Delsarte–Yudin and Cohn–Woo three-point bounds for 15 particles on the sphere S³ with the Coulomb repulsion 1/r

N = 15 classical particles lie on the unit sphere in ℝ⁴, and r is the chord between two. The energy E sums 1/r over all 105 pairs, and E₀ is its minimum.

Bounds are rounded outwards (lower ones down, upper ones up). The percentages that pairs and triples leave or close come from the printed bounds, and shares of the slack are rounded so that they add up.

With t = x·y = 1 − r²/2, a pair has f(t) = 1/(2 − 2t)^(1/2). The zonal polynomials of S³ are P₁ = t, P₂ = (4t² − 1)/3, P₃ = 2t³ − t, P₄ = (16t⁴ − 12t² + 1)/5, P₅ = (16t⁵ − 16t³ + 3t)/3, … By the addition theorem, each structure factor S_k = 1 + (2/15) Σ_pairs P_k(t) is a sum of squares. For h = Σ c_k P_k,
E = 112.5 c₀ − 7.5 h(1) + Σ_pairs (f − h) + 7.5 Σ_(k≥1) c_k S_k,
so E₀ ≥ 112.5 c₀ − 7.5 h(1) if h ≤ f and c₁, c₂, … ≥ 0.

Where should h touch f? The uniform moments are ⟨t^j⟩ = 0, 1/4, 0, 1/8, 0, … If S₁ to S_m vanished, a particle's 14 partners would have Σ t^j = 15⟨t^j⟩ − 1 = −1, 11/4, −1, 7/8, −1, … up to j = m. Rule m, the Gauss or Radau quadrature for these sums, puts w partners at each root t of a polynomial. As f's derivatives are nonnegative, its Hermite interpolant there is an h ≤ f. Each has c_k ≥ 0, and proves E₀ ≥ 7.5 Σ w f. The last column is the rule's own 1 + Σ w P_(m+1)(t), which no real configuration can make negative. All entries are calculated from the unrounded t and w.
m | polynomial | t (w) | f(t) | lower bound | S_(m+1)
1 | 14t + 1 | −1/14 (14) | 0.6831 | 71.72 | −3.6
2 | (t + 1)(52t − 7) | −1 (2.54), 0.135 (11.46) | 0.5000, 0.7601 | 74.85 | −3.0
3 | 40t² + 12t − 7 | −0.594 (5.76), 0.294 (8.24) | 0.5600, 0.8418 | 76.209 | −0.30
4 | (t + 1)(42t² + 10t − 7) | −1 (0.3), −0.544 (5.76), 0.306 (7.94) | 0.5000, 0.5690, 0.8489 | 76.2692 | 2.4
At m = 5, 2t³ + 12t² + 3t − 2 has a root outside (−1, 1). Rule 4 has S₆ = 2.6, S₇ = −0.79, S₈ = 0.77, S₉ = 1.1, S₁₀ = 1.4. Imposing S_k ≥ 0 up to k = 18 gives 76.2771.

For an explicit h of degree 4, round the nodes to −1, −0.5, −0.5, 0.3, 0.3 (doubled where h is tangent). Calculated unrounded and shown to 6 decimals, f's divided differences are
order 0: 0.5, 0.57735, 0.57735, 0.845154, 0.845154
order 1: 0.154701, 0.19245, 0.334755, 0.603682
order 2: 0.075499, 0.177881, 0.336158
order 3: 0.078755, 0.197846
order 4: 0.091609
h = 0.5 + 0.154701(t + 1) + 0.075499(t + 1)(t + 0.5) + 0.078755(t + 1)(t + 0.5)² + 0.091609(t + 1)(t + 0.5)²(t − 0.3)
= 0.705268 + 0.354942t + 0.292555t² + 0.23449t³ + 0.091609t⁴
= 0.789858 + 0.472187 P₁ + 0.270946 P₂ + 0.117245 P₃ + 0.028628 P₄.
Here f − h = (t + 1)(t + 0.5)²(t − 0.3)² f⁽⁵⁾(ξ)/120 ≥ 0, h(1) = 1.678864 and E₀ ≥ 76.267.

Could real particles follow rule 4? Call its shells A, B, C. The polynomials ℓ_a = Σ ℓ_ak P_k that are 1 on shell a and 0 on the others are 0.14 + 0.4 P₁ + 1.26 P₂, 0.145 − 1.7901 P₁ − 1.9351 P₂, 0.715 + 1.3901 P₁ + 0.6751 P₂. Sums of their products would be uniform averages, so a pair in shell c, at t, would carry 15 Σ ℓ_ak ℓ_bk P_k(t)/n_k − ℓ_a(1)δ_bc − ℓ_b(1)δ_ac triangles with the other sides a and b, where n_k = 1, 4, 9 counts harmonics. The table uses the unrounded t and ℓ, and takes each triangle on one of its sides.
ab on c | Gram determinant | count
AA on A | −4 | −1.26
AB on A | −2.385 | 2.506
AC on A | −0.481 | −1.946
BB on A | −1.185 | −5.46
BC on A | −0.057 | 8.709
CC on A | −0.375 | 1.181
BB on B | −0.211 | 1.32
BC on B | 0.495 | 3.72
CC on B | 0.414 | 3.771
CC on C | 0.776 | 4.168
The count is negative for AA on A, AC on A and BB on A. The count is positive, although a negative determinant forbids the triangle, for AB on A, BC on A, CC on A and BB on B.

For three distinct particles x, y, z let u = x·y, v = x·z, p = y·z − uv and q = (1 − u²)(1 − v²). The zonal polynomials of the azimuths about x become Q₀ = 1, Q₁ = p, Q₂ = (3p² − q)/2, Q₃ = (5p³ − 3pq)/2, Q₄ = (35p⁴ − 30p²q + 3q²)/8, Q₅ = (63p⁵ − 70p³q + 15pq²)/8, … Averaged over triples, M_k[i, j] = 13⟨u^i v^j Q_k⟩ + ⟨u^(i+j) (1 − u²)^k⟩ is positive semidefinite, by the same addition theorem, and the Gram determinant requires q ≥ p². A semidefinite program adds this up to total degree D, and interval arithmetic verifies its bound.
D | moments | nearest shells t (w) with w > 0.06, uncertified | lower bound | seconds
8 | 40 | −0.77 (1.6), −0.48 (4.6), 0.3 (6.7), 0.37 (1.1) | 76.2876 | 0.2
10 | 66 | −0.75 (1.7), −0.5 (4.2), 0.04 (0.9), 0.32 (7.1), 0.5 (0.1) | 76.3060 | 0.5
12 | 101 | −0.74 (1.8), −0.53 (3.5), −0.26 (0.8), 0.13 (1.4), 0.33 (6.5) | 76.31197 | 1.5
14 | 146 | …, −0.47 (2.5), −0.03 (0.8), 0.21 (1.6), 0.34 (5.8), 0.46 (0.1) | 76.31705 | 4.0
16 | 203 | …, −0.51 (3.2), −0.26 (0.3), 0.01 (1), 0.28 (3.5), 0.36 (3.7) | 76.31852 | 23

The best of 1000 numerical descents has, numerically, 2 kinds of site (9 + 6). Its pairs lie at t = −0.707 (×18), −1/2 (×24), 0 (×9), 1/4 (×18), 0.354 (×36), where f = 0.5412, 0.5774, 0.7071, 0.8165, 0.8795 (at the unrounded t). Its verified energy gives 76.31852 ≤ E₀ ≤ 76.31959. Random positions average 89.13, so the correlation energy (the amount that the upper bound saves) is 12.81. Pairs alone leave 0.33% of the correlation energy. Triples close 24.7% of that at D = 8, 68.0% at D = 10, 82.1% at D = 12, 94.0% at D = 14 and 97.5% at D = 16, leaving 0.0084%.

At D = 10 the gain over pairs (uncertified) falls to 93% without q ≥ p², 93% without M₀, 18% without M₁, 42% without M₂ and 92% without M₃. It stays above 95% without any one of M₄ and M₅. At D = 16, S₁ to S₈ are 0, 0, 0.0034, 0.034, 2.6, 1.7, 0.16, 0.60 in the relaxed optimum (where 0 means under 10⁻⁴) and 0, 0, 0.0022, 0.030, 2.7, 1.6, 0.16, 0.66 in the trial. On the trial, the certificate's slack comes from penalized triangles (36%), M₂ (29%), M₄ (23%), M₃ (9%) and smaller terms (3%). No pair's slack can exceed the gap, so interval bounds on it show that a ground state has every r ≥ 0.61.